Onsager's bound for 100 line charges in an anisotropic harmonic trap

100 classical line charges (or point vortices) move in a plane, each of charge q = 1. A pair at distance r has the energy −qq′ ln r, and the trap gives each particle (2x² + 3y²)/2. Enclose the lowest energy E₀.

Bounds are rounded outwards (lower ones down, upper ones up). Gaps come from the printed bounds.

Onsager's idea is to smear each charge over a disc of radius a. By Newton's theorem that can only lower the repulsions, and it adds the self-energy q²(1/8 − ½ ln a). The result is a charged fluid, whose energy is convex in its density, so it can't lie below the fluid's equilibrium.

The fluid. A uniform ellipse with charge Q = 100 and semi-axes X, Y has the inner field 2Q(x/X, y/Y)/(X + Y). To cancel the trap it needs X(X + Y) = 100 and Y(X + Y) = 200/3. So (X + Y)² = 500/3, X = 7.746 and Y = 5.164. Its energy is Q²[3/8 − ½ ln((X + Y)/2)] = 10000[3/8 − ¼ ln(125/3)] = −5574.254.

Smearing also raises a particle's trap energy by (5/8)qa². The two costs are least at a² = (2/5)q, when the disc has the fluid's density, and then total q²(3/8 − ½ ln a). So a = 0.6325, and with the unrounded a each particle costs 0.60407. Subtracting 60.407 gives E₀ ≥ −5634.661.

The best of 300 numerical descents gives −5634.661 ≤ E₀ ≤ −5634.270. Smearing adds 10.00 to each of its second moments Σqx², which the table compares with the fluid's.
axis | fluid's edge | farthest particle | fluid's moment | crystal's | smeared crystal's
x | 7.75 | 7.22 | 1500 | 1490 | 1500
y | 5.16 | 4.67 | 666.7 | 656.8 | 666.8

Overlapping discs account for 14.8% of the gap (uncertified, from unrounded values): 201 pairs within 1.26, the closest at 1.06. The rest is the smeared crystal's energy above the fluid's. Relative to Σq² = 100, the gap is 0.39%. Other shapes, each at its best size, do no better:
smearing | lower bound | gap
hollow rings | −5639.49 | 5.2%
Gaussian clouds | −5636.60 | 2.3%